One electron in F₃C₃⁴⁴⁺, with neighbouring nuclei 0.5 bohr apart

Nuclei of charges 6, 9, 6, 9, 6 and 9 are fixed in order round a regular hexagon of side 0.5 bohr. In atomic units and in the continuum, an electron has h = −∇²/2 − Σ Zₖ/rₖ. Bound its lowest level E.

Final and intermediate bounds are rounded outwards (lower ones down, upper ones up), with their coefficients rounded in the safe direction and distances between nuclei down. Gaps come from the printed bounds.

1. The united atom. With kinetic shares 2/15, 1/5, 2/15, 1/5, 2/15, 1/5, h is an average of atoms of charge 45, so E ≥ −45²/2 = −1012.5.

2. One function on each nucleus. With K = (κ² − ∇²)/2, each 1/rₖ is K/κ on e^(−κrₖ) and at most K/(2κ) on its K-orthogonal complement (Coulomb Sturmians). In K's inner product their normalized overlap is S = (1 + κd)e^(−κd) at distance d. So h's nth level is at least −κ²/2 if Σ Zₖ + λₙ ≤ 2κ, where λₙ is the nth largest eigenvalue of SₖₗZₗ.
At κ = 27.1, S is at most 0.0001 (d = 0.5), 0.0001 (d = 0.5√3) and 0.0001 (d = 1), and λ₁ is at most the largest row sum with the weights 0.01, 1, 0.01, 1, 0.01, 1:
nuclei 1, 3 and 5: 6 + (18·0.0001 + 0.12·0.0001 + 9·0.0001)/0.01 ≤ 6.272
nuclei 2, 4 and 6: 9 + 0.12·0.0001 + 18·0.0001 + 0.06·0.0001 ≤ 9.002
As 45 + 9.002 ≤ 2·27.1, E ≥ −27.1²/2 ≥ −367.21.

3. A ball around each nucleus. For any vector field F, −∇² ≥ div F − F². Take F outward, of size Z(1 − x²) with x = r/a, in disjoint balls of radius a, and zero outside. In a ball that leaves the potential −W, with W ≤ Z²(1 − x²)²/2 + 2Zx/a + Σ Zₖ/(dₖ − ax), summed over the other nuclei at distances dₖ. That sum is convex, so it lies below its chord. The resulting quartic is convex for x ≥ 0.6, and below that x² − x⁴/2 ≥ 0.82x². Outside the balls the attraction is harmonic, so it peaks on a surface, where it's below W. Hence E ≥ −max W.
Nuclei 1, 3 and 5, a = 0.25: the chord runs from 18/0.5 + 12/0.866 + 9 ≤ 58.86 to 18/0.25 + 12/0.616 + 9/0.75 ≤ 103.5, so
W ≤ 76.86 + 92.64x − 36x² + 18x⁴ ≤ max(76.86 + 0.6·92.64 − 0.36·29.52, 151.5) = 151.5.
Nuclei 2, 4 and 6, a = 0.25: the chord runs from 12/0.5 + 18/0.866 + 6 ≤ 50.79 to 12/0.25 + 18/0.616 + 6/0.75 ≤ 85.23, so
W ≤ 91.29 + 106.5x − 81x² + 81x⁴/2 ≤ max(91.29 + 0.6·106.5 − 0.36·66.42, 157.29) = 157.29.
So E ≥ −157.29.

4. A trial state. Put e^(−s) at nucleus 2, with s = 9r. Its kinetic energy is (1/2)·9², and its potential is 9·v(s), with v = 1/s − (1/s + 1)e^(−2s).
Charge 9 at the centre: v = 1.
Charge 12 at distance 0.5: s = 4.5 and v ≥ 0.22207.
Charge 18 at distance 0.5√3: s ≤ 7.7943 and v ≥ 0.12829.
Charge 6 at distance 1: s = 9 and v ≥ 0.11111.
So E ≤ (1/2)·9² − 9·(9 + 12·0.22207 + 18·0.12829 + 6·0.11111) ≤ −91.26.

Result: −157.29 ≤ E ≤ −91.26. Relative to the trial state's total binding, 91.26, the gaps are 1009% (united atom), 302% (Sturmians) and 72.4% (balls). A Gaussian basis gives −93.50 (uncertified), 63.79 above the lower bound and 2.24 below the upper. The nuclei repel by 324/0.5 + 351/(0.5√3) + 162 ≥ 1215.29, so the total is at least 1058, above the −81/2 of separated nuclei.

Second case. Nuclei of charges 6, 9, 6, 9, 6 and 9 are fixed in order round a regular hexagon of side 0.8 bohr.

1. The united atom. As in the last case.

2. A ball around each nucleus.
Nuclei 1, 3 and 5, a = 0.4: the chord runs from 18/0.8 + 12/1.385 + 9/1.6 ≤ 36.79 to 18/0.4 + 12/0.985 + 9/1.2 ≤ 64.69, so
W ≤ 54.79 + 57.9x − 36x² + 18x⁴ ≤ max(54.79 + 0.6·57.9 − 0.36·29.52, 94.69) = 94.69.
Nuclei 2, 4 and 6, a = 0.4: the chord runs from 12/0.8 + 18/1.385 + 6/1.6 ≤ 31.75 to 12/0.4 + 18/0.985 + 6/1.2 ≤ 53.28, so
W ≤ 72.25 + 66.53x − 81x² + 81x⁴/2 ≤ max(72.25 + 66.53²/(4·66.42), 98.28) = 98.28.
So E ≥ −98.28.

3. A trial state. Put e^(−s) at nucleus 2, with s = 9r. Its kinetic energy is (1/2)·9², and its potential is 9·v(s), with v = 1/s − (1/s + 1)e^(−2s).
Charge 9 at the centre: v = 1.
Charge 12 at distance 0.8: s = 7.2 and v ≥ 0.13888.
Charge 18 at distance 0.8√3: s ≤ 12.471 and v ≥ 0.080186.
Charge 6 at distance 1.6: s = 14.4 and v ≥ 0.069444.
So E ≤ (1/2)·9² − 9·(9 + 12·0.13888 + 18·0.080186 + 6·0.069444) ≤ −72.23.

Result: −98.28 ≤ E ≤ −72.23. Relative to the trial state's total binding, 72.23, the gaps are 1302% (united atom) and 36.1% (balls). The nuclei repel by 324/0.8 + 351/(0.8√3) + 162/1.6 ≥ 759.56, so the total is at least 661.28, above the −81/2 of separated nuclei.

Third case. Nuclei of charges 6, 9, 6, 9, 6 and 9 are fixed in order round a regular hexagon of side 1.2 bohr.

1. The united atom. As in the last case.

2. A ball around each nucleus.
Nuclei 1, 3 and 5, a = 0.6: the chord runs from 18/1.2 + 12/2.078 + 9/2.4 ≤ 24.53 to 18/0.6 + 12/1.478 + 9/1.8 ≤ 43.12, so
W ≤ 42.53 + 38.59x − 36x² + 18x⁴ ≤ max(42.53 + 0.6·38.59 − 0.36·29.52, 63.12) = 63.12.
Nuclei 2, 4 and 6, a = 0.6: the chord runs from 12/1.2 + 18/2.078 + 6/2.4 ≤ 21.17 to 12/0.6 + 18/1.478 + 6/1.8 ≤ 35.52, so
W ≤ 61.67 + 44.35x − 81x² + 81x⁴/2 ≤ max(61.67 + 44.35²/(4·66.42), 65.52) ≤ 69.08.
So E ≥ −69.08.

3. A trial state. Put e^(−s) at nucleus 2, with s = 9r. Its kinetic energy is (1/2)·9², and its potential is 9·v(s), with v = 1/s − (1/s + 1)e^(−2s).
Charge 9 at the centre: v = 1.
Charge 12 at distance 1.2: s = 10.8 and v ≥ 0.092592.
Charge 18 at distance 1.2√3: s ≤ 18.707 and v ≥ 0.053455.
Charge 6 at distance 2.4: s = 21.6 and v ≥ 0.046296.
So E ≤ (1/2)·9² − 9·(9 + 12·0.092592 + 18·0.053455 + 6·0.046296) ≤ −61.65.

Result: −69.08 ≤ E ≤ −61.65. Relative to the trial state's total binding, 61.65, the gaps are 1542% (united atom) and 12.1% (balls). The nuclei repel by 324/1.2 + 351/(1.2√3) + 162/2.4 ≥ 506.37, so the total is at least 437.29, above the −81/2 of separated nuclei.